Casimir bounds for a Heisenberg magnet in a field on a triangular prism

Site i has spin sᵢ and spin vector Sᵢ (ħ = 1). Enclose the lowest eigenvalue E₀ of
  (a) H = S₁·S₂ + S₁·S₃ + S₁·S₄ + S₂·S₃ + S₂·S₅ + S₃·S₆ + S₄·S₅ + S₄·S₆ + S₅·S₆ − 5Σᵢ Sᵢᶻ, with all spins 3/2
  (b) H = S₁·S₂ + S₁·S₃ + S₁·S₄ + S₂·S₃ + S₂·S₅ + S₃·S₆ + S₄·S₅ + S₄·S₆ + S₅·S₆ − 10Σᵢ Sᵢᶻ, with all spins 5/2

Bounds are rounded outwards (lower ones down, upper ones up). Percentages come from the rounded numbers as printed.

(a) Giving each term its own lowest eigenvalue, E₀ ≥ −315/4. Larger blocks can do better, and the addition of angular momenta solves some of them.

Two groups of sites whose spins add up to p and q have, at total spin S, a scalar product of at least [S(S+1) − p(p+1) − q(q+1)]/2. When a block's field μ equals one of its allowed values of S, S(S+1)/2 − μS is least there. Allowing single bonds to take shares of the field, write H as the sum of the left sides in
  S₁·S₂ − (S₁ + S₂)ᶻ ≥ (2 − 2·(15/4))/2 − 1 = −15/4
  S₁·S₃ − 2(S₁ + S₃)ᶻ ≥ (6 − 2·(15/4))/2 − 4 = −19/4
  S₁·S₄ − 2(S₁ + S₄)ᶻ ≥ −19/4
  S₂·S₃ − 2(S₂ + S₃)ᶻ ≥ −19/4
  S₂·S₅ − 2(S₂ + S₅)ᶻ ≥ −19/4
  S₃·S₆ − (S₃ + S₆)ᶻ ≥ −15/4
  S₄·S₅ − (S₄ + S₅)ᶻ ≥ −15/4
  S₄·S₆ − 2(S₄ + S₆)ᶻ ≥ −19/4
  S₅·S₆ − 2(S₅ + S₆)ᶻ ≥ −19/4
The shared terms add up: −1 − 1·2 − 1·2 = −5 for S₁ᶻ, S₂ᶻ, S₆ᶻ; −1·2 − 1·2 − 1 = −5 for S₃ᶻ; −1·2 − 1 − 1·2 = −5 for S₄ᶻ, S₅ᶻ. So E₀ ≥ −159/4 = −39.75. Allowing stars (a site with some of its neighbours) gains nothing.

Over all pairs of a group with total spin S, Σ Sᵢ·Sⱼ = [S(S+1) − Σ sᵢ(sᵢ+1)]/2. Allowing fully connected groups, write H as the sum of the left sides in
  S₁·S₄ − 2(S₁ + S₄)ᶻ ≥ −19/4
  S₂·S₅ − 2(S₂ + S₅)ᶻ ≥ −19/4
  S₃·S₆ − 2(S₃ + S₆)ᶻ ≥ −19/4
  (1/2)[S₁·S₂ + S₁·S₃ + S₂·S₃ − (5/2)(S₁ + S₂ + S₃)ᶻ] ≥ (1/2)[(35/4 − 3·(15/4))/2 − 25/4] = −15/4
  (1/2)[S₁·S₂ + S₁·S₃ + S₂·S₃ − (7/2)(S₁ + S₂ + S₃)ᶻ] ≥ (1/2)[(63/4 − 3·(15/4))/2 − 49/4] = −5
  (1/2)[S₄·S₅ + S₄·S₆ + S₅·S₆ − (5/2)(S₄ + S₅ + S₆)ᶻ] ≥ −15/4
  (1/2)[S₄·S₅ + S₄·S₆ + S₅·S₆ − (7/2)(S₄ + S₅ + S₆)ᶻ] ≥ −5
Here −1·2 − (1/2)·(5/2) − (1/2)·(7/2) = −5 for S₁ᶻ, S₄ᶻ, S₂ᶻ, S₅ᶻ, S₃ᶻ, S₆ᶻ; 1/2 + 1/2 = 1 for S₁·S₂, S₁·S₃, S₂·S₃, S₄·S₅, S₄·S₆, S₅·S₆. So E₀ ≥ −127/4 = −31.75. Allowing bipartite blocks (two groups with every bond between them) gains nothing.

For an upper bound, take the state with
  S₃ + S₅ (spin 3) and S₂ + S₆ (spin 3) coupled to spin 3 up, with scalar product −6 and ⟨S₂ᶻ⟩ = ⟨S₃ᶻ⟩ = ⟨S₅ᶻ⟩ = ⟨S₆ᶻ⟩ = 3/4
  S₁ᶻ = S₄ᶻ = 3/2
In a group of sites at its largest spin p, Sᵢ acts as sᵢ/p times the group's spin, and an inner bond gives sᵢsⱼ. The moments follow from a rule: if spins p and q are coupled to total spin S with Sᶻ = S, the first has the mean z component [S(S+1) + p(p+1) − q(q+1)]/(2S + 2). A bond between separate factors of the state gives ⟨Sᵢᶻ⟩⟨Sⱼᶻ⟩. This gives ⟨H⟩ = (3/2)·(3/4) + (3/2)·(3/4) + (3/2)·(3/2) − 3/2 − 3/2 − 3/2 + (3/2)·(3/4) + (3/2)·(3/4) − 3/2 − 5·6 = −117/4 = −29.25.

Hence −31.75 ≤ E₀ ≤ −29.25, a gap of 8.5% of the trial energy's depth below the spectrum's mean (at 0). Numerically (uncertified) E₀ ≈ −29.9141, so the lower bound has 73% of the slack.

(b) Term by term, E₀ ≥ −915/4.

Allowing single bonds to take shares of the field, write H as the sum of the left sides in
  S₁·S₂ − 3(S₁ + S₂)ᶻ ≥ (12 − 2·(35/4))/2 − 9 = −47/4
  S₁·S₃ − 3(S₁ + S₃)ᶻ ≥ −47/4
  S₁·S₄ − 4(S₁ + S₄)ᶻ ≥ (20 − 2·(35/4))/2 − 16 = −59/4
  S₂·S₃ − 4(S₂ + S₃)ᶻ ≥ −59/4
  S₂·S₅ − 3(S₂ + S₅)ᶻ ≥ −47/4
  S₃·S₆ − 3(S₃ + S₆)ᶻ ≥ −47/4
  S₄·S₅ − 3(S₄ + S₅)ᶻ ≥ −47/4
  S₄·S₆ − 3(S₄ + S₆)ᶻ ≥ −47/4
  S₅·S₆ − 4(S₅ + S₆)ᶻ ≥ −59/4
Here −1·3 − 1·3 − 1·4 = −10 for S₁ᶻ, S₅ᶻ, S₆ᶻ; −1·3 − 1·4 − 1·3 = −10 for S₂ᶻ, S₃ᶻ; −1·4 − 1·3 − 1·3 = −10 for S₄ᶻ. So E₀ ≥ −459/4 = −114.75. Allowing stars gains nothing.

Allowing fully connected groups, write H as the sum of the left sides in
  S₁·S₄ − 4(S₁ + S₄)ᶻ ≥ −59/4
  S₂·S₅ − 4(S₂ + S₅)ᶻ ≥ −59/4
  S₃·S₆ − 4(S₃ + S₆)ᶻ ≥ −59/4
  (1/2)[S₁·S₂ + S₁·S₃ + S₂·S₃ − (11/2)(S₁ + S₂ + S₃)ᶻ] ≥ (1/2)[(143/4 − 3·(35/4))/2 − 121/4] = −51/4
  (1/2)[S₁·S₂ + S₁·S₃ + S₂·S₃ − (13/2)(S₁ + S₂ + S₃)ᶻ] ≥ (1/2)[(195/4 − 3·(35/4))/2 − 169/4] = −31/2
  (1/2)[S₄·S₅ + S₄·S₆ + S₅·S₆ − (11/2)(S₄ + S₅ + S₆)ᶻ] ≥ −51/4
  (1/2)[S₄·S₅ + S₄·S₆ + S₅·S₆ − (13/2)(S₄ + S₅ + S₆)ᶻ] ≥ −31/2
Here −1·4 − (1/2)·(11/2) − (1/2)·(13/2) = −10 for S₁ᶻ, S₄ᶻ, S₂ᶻ, S₅ᶻ, S₃ᶻ, S₆ᶻ; 1/2 + 1/2 = 1 for S₁·S₂, S₁·S₃, S₂·S₃, S₄·S₅, S₄·S₆, S₅·S₆. So E₀ ≥ −403/4 = −100.75. Allowing bipartite blocks gains nothing.

For an upper bound, take coherent spins in a plane that contains the field, with sites 1 to 6 at 30°, 0°, 330°, 330°, 0°, 30° from the field. Each bond gives its coupling times sᵢsⱼ times a cosine, and each site its field term with sᵢ times a cosine. Leaving out any zeros, ⟨H⟩ = (25/4)·(√3/2) + (25/4)·(1/2) + (25/4)·(1/2) + (25/4)·(√3/2) + 25/4 + (25/4)·(1/2) + (25/4)·(√3/2) + (25/4)·(1/2) + (25/4)·(√3/2) − 25·(√3/2) − 25 − 25·(√3/2) − 25·(√3/2) − 25 − 25·(√3/2) = −125/4 − 75√3/2 ≤ −96.2019.

Hence −100.75 ≤ E₀ ≤ −96.2019, a gap of 4.7% of the trial energy's depth below the spectrum's mean (at 0).